The anatomy of a DQG certificate for the diazomethane radical cation (H₂CNN⁺), (11e, 10o)

The model geometry is planar C2v, with these bond lengths in Å: C–N1 1.33; N1–N2 1.12; each C–H 1.09. Angles: C–N1–N2 180°, H1–C–N1 117°. H is the Coulomb Hamiltonian of 11 electrons in the 10 natural orbitals of a ²B₁ CASSCF/cc-pVDZ solution, with 5 inner orbitals (4 a₁, 1 b₂) kept full. This finite model is defined by its integrals in double precision, and its lower bounds say nothing about the continuum.

Orbitals (C2v labels; main atomic weights):
1 (a₁): mainly s; N2 2s 76%, N1 2s 13%
2 (a₁): σ(C–N1, N1–N2); N1 2s 41%, C 2p 22%, N2 2p 17%
3 (a₁): σ(C–N1, N1–N2); N2 2p 44%, N1 2p 43%
4 (b₁): π(N1–N2); N1 2p 59%, N2 2p 34%
5 (b₂): in-plane π(N1–N2); N1 2p 55%, N2 2p 43%
6 (b₁): nonbonding π; C 2p 73%, N2 2p 25%
7 (b₂): in-plane π*(N1–N2); N2 2p 55%, N1 2p 41%
8 (b₁): π*(C–N1, N1–N2); N2 2p 40%, N1 2p 39%
9 (a₁): σ*(C–N1, N1–N2); N1 2s 41%, N2 2p 24%, C 2p 14%
10 (a₁): σ*(C–N1, N1–N2); N1 2p 36%, C 2p 27%, C 2s 15%

The determinant Φ with occupations |2222210000⟩ and unpaired spins up lies at −147.5709 hartree. E is H's lowest doublet eigenvalue, in millihartree (mEh) from there, and −E will be called the correlation energy. Which spin and symmetry blocks of the D, Q and G conditions carry the lower bound, and which squares hold its slack?

Energy bounds are rounded outwards (lower ones down, upper ones up). The gaps and percentages that follow come from the printed numbers, except the channels' shares in Φ and Ψ, which are rounded to add up to 100%.

⟨H⟩ is linear in the one- and two-electron density matrices (the moments), so its minimum under conditions that every state obeys is a lower bound, here certified in interval arithmetic. The minimizing moments are called the optimum. With annihilators a, occupations n = a†a and their total N, ⟨B†B⟩ ≥ 0 for any linear combination B of monomials aa (D), a†a† (Q) or a†a (G). For aaa (T1) or a†aa (T2), the three-electron terms cancel in ⟨B†B + BB†⟩ ≥ 0. T2′ is ⟨B†B + CC†⟩ ≥ 0, where C is of type a†aa and B adds single annihilators to it. The moments are averaged over the doublet (Φ's and Ψ's below, too), and obey the sum rules ⟨S²⟩ = 3/4 and ⟨X(N − 11)⟩ = 0 for X = 1 or a†a. So the 11 electrons form 35/2 singlet and 75/2 triplet pairs, and the 9 holes 12 and 24. The singlet operators are P(p,q) = (a_p↑a_q↓ + a_q↑a_p↓)/√2, P(p,p) = a_p↑a_p↓ and C(p,q) = (a†_p↑a_q↑ + a†_p↓a_q↓)/√2, and the triplets are represented by R(p,q) = a_p↑a_q↑ and M(p,q) = a†_p↑a_q↓. Each condition thus splits into a singlet and a triplet channel, which are matrices with a row for each operator.

Full CI (7,028 ²B₁ functions) gives a state Ψ with the leading weights |2222210000⟩ 0.901, |2222012000⟩ 0.016, |2221210100⟩ 0.015, |2221111100⟩ 0.013, |2220210200⟩ 0.0091, |2212111010⟩ 0.0034 and occupations 1.992, 1.982, 1.978, 1.933, 1.933, 1.000, 0.072, 0.071, 0.025, 0.015. Ψ proves E ≤ −189.20 and is numerically exact, so a lower bound's gap to that is its own slack. DQG gives E ≥ −232.5 in 0.5 s, a gap of 43.3 mEh, or 23% of the correlation energy.

The multipliers found write H − L = Σ w B†B, with L the bound and w ≥ 0 in mEh, up to the sum rules and the spin average. So in Φ the squares add up to −L = 232.5 mEh. These are the largest, with the leading terms of each normalized B (all such details are uncertified).
block | terms of B that annihilate Φ | its other terms | w | ⟨B†B⟩ in Φ | product
G singlet A₁ | 0.45 C(3,9) − 0.36 C(5,7) − 0.31 C(3,10) + … | −0.17 C(2,2) + 0.17 C(1,1) − 0.15 C(7,5) − 0.12 C(8,4) − 0.09 C(6,4) + … | 2105 | 0.055 | 116
G singlet A₁ | 0.48 C(3,10) − 0.43 C(2,9) − 0.39 C(2,10) + … | −0.28 C(6,6) + 0.10 C(8,6) + 0.08 C(8,4) + 0.08 C(3,3) + 0.07 C(5,5) + … | 1397 | 0.025 | 34.9
G triplet A₁ | 0.40 M(3,9) + 0.37 M(1,9) − 0.32 M(3,10) + … | 0.07 M(7,5) + 0.05 M(8,4) − 0.05 M(6,6) − 0.03 M(9,3) + 0.03 M(10,3) + … | 975 | 0.012 | 11.7
Q singlet A₁ | 0.78 P†(1,1) − 0.46 P†(1,2) − 0.22 P†(1,3) + … | 0.09 P†(7,7) + 0.07 P†(6,8) + 0.06 P†(8,8) + 0.03 P†(9,9) − 0.02 P†(9,10) + … | 788 | 0.015 | 11.8
That is 75% of the sum.

In Ψ they add up to the gap, and the bound would be exact if every B annihilated Ψ. These are the largest there.
block | terms of B that annihilate Φ | its other terms | w | ⟨B†B⟩ in Ψ | product
G singlet A₁ | 0.45 C(3,9) − 0.36 C(5,7) − 0.31 C(3,10) + … | −0.17 C(2,2) + 0.17 C(1,1) − 0.15 C(7,5) − 0.12 C(8,4) − 0.09 C(6,4) + … | 2105 | 0.0014 | 2.95
G singlet A₁ | 0.48 C(3,10) − 0.43 C(2,9) − 0.39 C(2,10) + … | −0.28 C(6,6) + 0.10 C(8,6) + 0.08 C(8,4) + 0.08 C(3,3) + 0.07 C(5,5) + … | 1397 | 0.0021 | 2.93
G singlet B₁ | 0.51 C(2,8) − 0.49 C(8,9) + 0.32 C(2,4) + … | 0.04 C(8,2) − 0.03 C(9,4) − 0.03 C(6,3) + 0.03 C(6,2) − 0.02 C(6,1) + … | 553 | 0.0040 | 2.21
G singlet B₂ | 0.57 C(2,7) − 0.46 C(7,9) − 0.41 C(5,9) + … | 0.06 C(7,2) − 0.04 C(9,5) − 0.01 C(10,5) + … | 476 | 0.0037 | 1.76
That is 23% of the sum.

Each channel's share of those two sums, over all its squares before rounding, and the bound without it:
channel | rows | in Φ | in Ψ | E ≥ without it | factor on the gap
D singlet | 55 | 4% | 4% | −238.9 | ×1.15
D triplet | 45 | < 1% | 3% | −233.1 | ×1.01
Q singlet | 55 | 10% | 12% | −256.0 | ×1.54
Q triplet | 45 | < 1% | 7% | −234.3 | ×1.04
G singlet | 100 | 74% | 53% | −1688 | ×34.6
G triplet | 100 | 12% | 21% | −254.4 | ×1.51

Without the G singlet, the optimum violates G, for example on orbitals 9, 10 [σ*(C–N1, N1–N2)]. Take B₁ = a†₉↑a₁₀↑ and B₂ = a†₉↓a₁₀↓.
rounded mean of | Ψ | optimum
B₁†B₁ = (1−n₉↑)n₁₀↑ = n₁₀↑ − n₉↑n₁₀↑ | 0.007 | −0.010
B₂†B₂ = (1−n₉↓)n₁₀↓ = n₁₀↓ − n₉↓n₁₀↓ | 0.007 | −0.010
B₁†B₂ = a†₁₀↑a₉↑a†₉↓a₁₀↓ = −a†₉↓a†₁₀↑a₁₀↓a₉↑ | 0.001 | −0.086
The last column's −0.010 for B₁ is already impossible, and the cross term makes it worse. For B = B₁ + B₂, ⟨B†B⟩ = −0.010 − 0.010 − 2×0.086 = −0.192, against 0.016 in Ψ.

Without the Q singlet, the optimum violates Q, for example on orbitals 3 [σ(C–N1, N1–N2)] and 6 [nonbonding π]. Take B₁ = a†₆↑a†₆↓ and B₂ = a†₃↑a†₃↓.
rounded mean of | Ψ | optimum
B₁†B₁ = (1−n₆↑)(1−n₆↓) = 1 − n₆↑ − n₆↓ + n₆↑n₆↓ | 0.006 | 0.004
B₂†B₂ = (1−n₃↑)(1−n₃↓) = 1 − n₃↑ − n₃↓ + n₃↑n₃↓ | 0.003 | 0.001
B₁†B₂ = a₆↓a₆↑a†₃↑a†₃↓ = a†₃↑a†₃↓a₆↓a₆↑ | 0.000 | −0.042
In the last column the cross term's size exceeds the Cauchy–Schwarz limit √(0.004×0.001) = 0.002. For B = B₁ + B₂, ⟨B†B⟩ = 0.004 + 0.001 − 2×0.042 = −0.079, against 0.009 in Ψ.

Without the G triplet, the optimum violates G, for example on orbital 1 [mainly s]. For B = a†₁↑a₁↓, B†B = (1−n₁↑)n₁↓ = n₁↓ − n₁↑n₁↓ has the mean 0.0018 in Ψ, but −0.0018 in that optimum.

Without the D singlet, the optimum violates D, for example on orbitals 6 [nonbonding π] and 8 [π*(C–N1, N1–N2)]. Take B₁ = a₈↓a₈↑ and B₂ = a₆↓a₆↑.
rounded mean of | Ψ | optimum
B₁†B₁ = n₈↑n₈↓ | 0.013 | 0.031
B₂†B₂ = n₆↑n₆↓ | 0.006 | 0.017
B₁†B₂ = a†₈↑a†₈↓a₆↓a₆↑ | −0.001 | −0.068
In the last column the cross term's size exceeds the Cauchy–Schwarz limit √(0.031×0.017) = 0.023. For B = B₁ + B₂, ⟨B†B⟩ = 0.031 + 0.017 − 2×0.068 = −0.088, against 0.017 in Ψ.

Without the Q triplet, the optimum violates Q, for example on orbitals 1 [mainly s], 3 [σ(C–N1, N1–N2)], 4 [π(N1–N2)] and 6 [nonbonding π]. Take B₁ = a†₄↑a†₆↑ and B₂ = a†₁↑a†₃↑.
rounded mean of | Ψ | optimum
B₁†B₁ = (1−n₄↑)(1−n₆↑) = 1 − n₄↑ − n₆↑ + n₄↑n₆↑ | 0.01247 | 0.01192
B₂†B₂ = (1−n₁↑)(1−n₃↑) = 1 − n₁↑ − n₃↑ + n₁↑n₃↑ | 0.00006 | 0.00099
B₁†B₂ = a₆↑a₄↑a†₁↑a†₃↑ = a†₁↑a†₃↑a₆↑a₄↑ | 0.00011 | 0.00442
In the last column the cross term's size exceeds the Cauchy–Schwarz limit √(0.01192×0.00099) = 0.00344. For B = B₁ − 2B₂, ⟨B†B⟩ = 0.01192 + 4×0.00099 − 4×0.00442 = −0.00180, against 0.01227 in Ψ.

Dropping a single symmetry block of G gives these lower bounds, and factors on the gap.
symmetry | rows | singlet | triplet
A₁ | 38 | −1675 (×34.3) | −252.3 (×1.46)
A₂ | 12 | −237.5 (×1.12) | −232.5 (×1.00)
B₁ | 30 | −246.7 (×1.33) | −233.4 (×1.02)
B₂ | 20 | −241.5 (×1.21) | −232.9 (×1.01)

Adding three-index channels to DQG, one at a time:
added | rows | E ≥ | gap closed | seconds
T1 doublet | 330 | −211.6 | 48% | 1
T1 quartet | 120 | −226.5 | 14% | 0.7
T2′ doublet | 1010 | −191.65 | 94% | 9.7
T2′ quartet | 450 | −214.0 | 43% | 1.6
all four | 1910 | −191.62 | 94% | 9.9